A moment hierarchy for spins 5/2 on a polyhedron of 13 triangles, 3 quadrilaterals and 3 pentagons

All 16 sites have spin s = 5/2. H = Σ J Sᵢ·Sⱼ over 33 bonds:
J = 1 on the path 1–2–…–16, 1–3, 1–6, 2–8, 4–9, 4–10, 4–16, 5–16, 6–12, 6–16, 7–12, 8–10, 8–12, 10–14, 10–15, 11–14, 12–14, 13–16, 14–16
It has 2.8×10¹² states and 6 site symmetries. Enclose its ground-state energy E₀.

Bounds, including those in the coupled state's steps, are rounded outwards (lower ones down, upper ones up). Gaps and percentages come from the printed bounds.

Luttinger–Tisza. As a matrix, J + diag(μ) ⪰ 0 for μ = 1.31 on {1,2,3}, 4.31 on {4,6,8}, 1.01 on {5,7,9}, 3.01 on {10,12,16}, 2.01 on {11,13,15} and 1.51 on {14}. Then H + ½Σ μSᵢ² is a sum of squares, and E₀ ≥ −½Σ μ s(s+1) = −½(3×1.31×8.75 + 3×4.31×8.75 + 3×1.01×8.75 + 3×3.01×8.75 + 3×2.01×8.75 + 1.51×8.75) ≥ −159.52. With s² instead, unentangled states have ⟨H⟩ ≥ −113.94.

Or split H into solvable pieces and their symmetry images, and add up the minima. S(A) sums the spins on the sites A:
  0.5 S₁₀·S(4,8,11,15) ≥ −0.5×(5/2)×(10 + 1) = −13.75; likewise S₁₂·S(6,8,11,13) and S₁₆·S(4,6,13,15)
  0.5 S(1,2,3)² ≥ 0.5×(1/2)×(3/2) = 0.375
  0.5 S₄·S(3,5) ≥ −0.5×(5/2)×(5 + 1) = −7.5; likewise S₄·S(3,9), S₆·S(1,5), S₆·S(1,7), S₈·S(2,7) and S₈·S(2,9)
  0.25 S(4,5,16)² ≥ 0.25×(1/2)×(3/2) = 0.1875; likewise S(4,9,10)², S(5,6,16)², S(6,7,12)², S(7,8,12)² and S(8,9,10)²
  0.25 S(10,11,14)² ≥ 0.25×(1/2)×(3/2) = 0.1875 [6 images]
Pairs in several pieces get their full J: 2×0.5 = 1 on 1–6, 4–5, 4–10, 5–16, 10–11, 10–14, 11–14 (and pairs equivalent by symmetry). Subtract the squares' s(s+1) terms, 10.5×8.75 = 91.875. So E₀ ≥ −3×13.75 + 0.375 − 6×7.5 + 6×0.1875 + 6×0.1875 − 91.875 = −175.5. Luttinger–Tisza's optimum would make 0.5 S₁₀·S(4,8,11,15) ≈ −15.9, below its minimum.

From above, couple spins of sizes a and b to c (a ⊗ b → c), step by step. In a coupled state Sᵢ acts as gᵢS(A) (projection theorem), with g = 1 at first. Joining A to B adds the energy K times the product S(A)·S(B), where K = Σ J gᵢgⱼ over the bonds between them:
  Align S(4,8) to 5: g = 1/2.
  Align S(5,7,12,16) to 10: g = 1/4, inner bonds 2×1×6.25 = 12.5.
  Align S(9,10) to 5: g = 1/2, inner bonds 1×6.25 = 6.25.
  Align S(11,13,15) to 15/2: g = 1/3.
  S₂ with S₃, 5/2 ⊗ 5/2 → 4: product (20 − 8.75 − 8.75)/2 = 1.25, K = 1, energy 1.25; g scales by 1/2 and 1/2.
  S₁ with S(2,3), 5/2 ⊗ 4 → 3/2: product (3.75 − 8.75 − 20)/2 = −12.5, K = 2×1×(1/2) = 1, energy −12.5; g scales by (8.75 − 12.5)/3.75 = −1 and 2.
  S(1,2,3) with S(9,10), 3/2 ⊗ 5 → 13/2: product (48.75 − 3.75 − 30)/2 = 7.5, K = 0, energy 0; g scales by (3.75 + 7.5)/48.75 = 3/13 and 10/13.
  S(5,7,12,16) with S₆, 10 ⊗ 5/2 → 15/2: product (63.75 − 110 − 8.75)/2 = −27.5, K = 4×1×(1/4) = 1, energy −27.5; g scales by (110 − 27.5)/63.75 = 22/17 and −5/17.
  S(11,13,15) with S₁₄, 15/2 ⊗ 5/2 → 7: product (56 − 63.75 − 8.75)/2 = −8.25, K = 3×1×(1/3) = 1, energy −8.25; g scales by (63.75 − 8.25)/56 = 111/112 and 1/112.
  S(4,8) with S(11,13,14,15), 5 ⊗ 7 → 12: product (156 − 30 − 56)/2 = 35, K = 0, energy 0; g scales by (30 + 35)/156 = 5/12 and 7/12.
  S(1,2,3,9,10) with S(5,6,7,12,16), 13/2 ⊗ 15/2 → 14: product (210 − 48.75 − 63.75)/2 = 48.75, K = 1×(−5/17)×(−3/13) = 15/221, energy 225/68; g scales by (48.75 + 48.75)/210 = 13/28 and 15/28.
  S(1,2,3,5,6,7,9,10,12,16) with S(4,8,11,13,14,15), 14 ⊗ 12 → 2: product (6 − 210 − 156)/2 = −180, K = 3545/6528, energy < −97.74.
So E₀ ≤ 12.5 + 6.25 + 1.25 − 12.5 − 27.5 − 8.25 + 225/68 − 97.74 < −122.68, with S = 2.

Matrix-product states of spin 2 keeping 10, 30, 100 and 300 multiplets (61 s) certify E₀ ≤ −126.14, −127.89, −128.42 and −128.81. From below, minimize ⟨H⟩ over moments that obey ⟨O†O⟩ ≥ 0 for O in a growing span of operators, and two commutator conditions that any ground state meets. Quadratics are Sᵢ·Sⱼ, Sᵢ×Sⱼ and the symmetric traceless tensors SᵢᵃSⱼᵇ (also with i = j). Gaps are relative to the best trial energy, −128.81:
  the identity and the 16 spins, which is Luttinger–Tisza with the best μ (30 moments, <0.1 s): E₀ ≥ −158.89, gap 23%
  + quadratics on the 33 bonds (382 moments, 0.2 s): E₀ ≥ −132.64, gap 3.0%
  + quadratics on 93 pairs within distance 2 (1276 moments, 3 s): E₀ ≥ −130.96, gap 1.7%
  + quadratics on all 120 pairs (1370 moments, 4 s): E₀ ≥ −130.68, gap 1.5%
  + ⟨[H, Sᵢ·Sⱼ×Sₖ]⟩ = 0 (1370 moments, 4 s): E₀ ≥ −130.59, gap 1.4%
  + ⟨[O†, [H, O]]⟩ ≥ 0 (1370 moments, 12 s): E₀ ≥ −130.44, gap 1.3%
So −8.153 ≤ E₀/16 ≤ −8.050. Entanglement gains at least −113.94 + 128.81 = 14.87, and the enclosure's width, 1.63, is 11% of that.

The quadratics gain 28.21 in reaching −130.68. That bound falls to −134.19 (12% of the gain lost) without Sᵢ·Sⱼ, falls to −152.86 (79% of the gain lost) without Sᵢ×Sⱼ and barely changes without the tensors.

Uncertified mean ⟨Sᵢ·Sⱼ⟩ in the last relaxation (trial state in brackets), for 39 of the 120 pairs:
  distance 1: −3.49 (−3.69) on 3 pairs like 1–2, −4.03 (−3.24) on 3 pairs like 1–6, −6.20 (−6.52) on 6 pairs like 4–5, −5.55 (−5.98) on 6 pairs like 4–10, 3.84 (5.19) on 3 pairs like 5–16, −6.11 (−6.25) on 6 pairs like 10–11, −1.32 (−0.86) on 3 pairs like 10–14
  distance 2: −0.26 (−0.24) on 6 pairs like 1–4
  distance 3: −0.48 (−0.57) on 3 pairs like 1–9
The pieces' gap of 36% arises as the trial state's unrounded correlations give 0.5 S₁₀·S(4,8,11,15) ≈ −12.2 against −13.75, 0.5 S(1,2,3)² ≈ 2.1 against 0.375, 0.5 S₄·S(3,5) ≈ −4.9 against −7.5, 0.25 S(4,5,16)² ≈ 2.9 against 0.1875 and 0.25 S(10,11,14)² ≈ 1.6 against 0.1875.

With ⟨H⟩ at most the trial energy, quadratics and commutators certify that in any ground state ⟨Sᵢ·Sⱼ⟩, averaged over the 3 pairs like 5–16, is in [0.05, 6.07], out of [−8.75, 6.25]. Likewise S(S+1) ≤ 55.4, so the total spin is at most 6.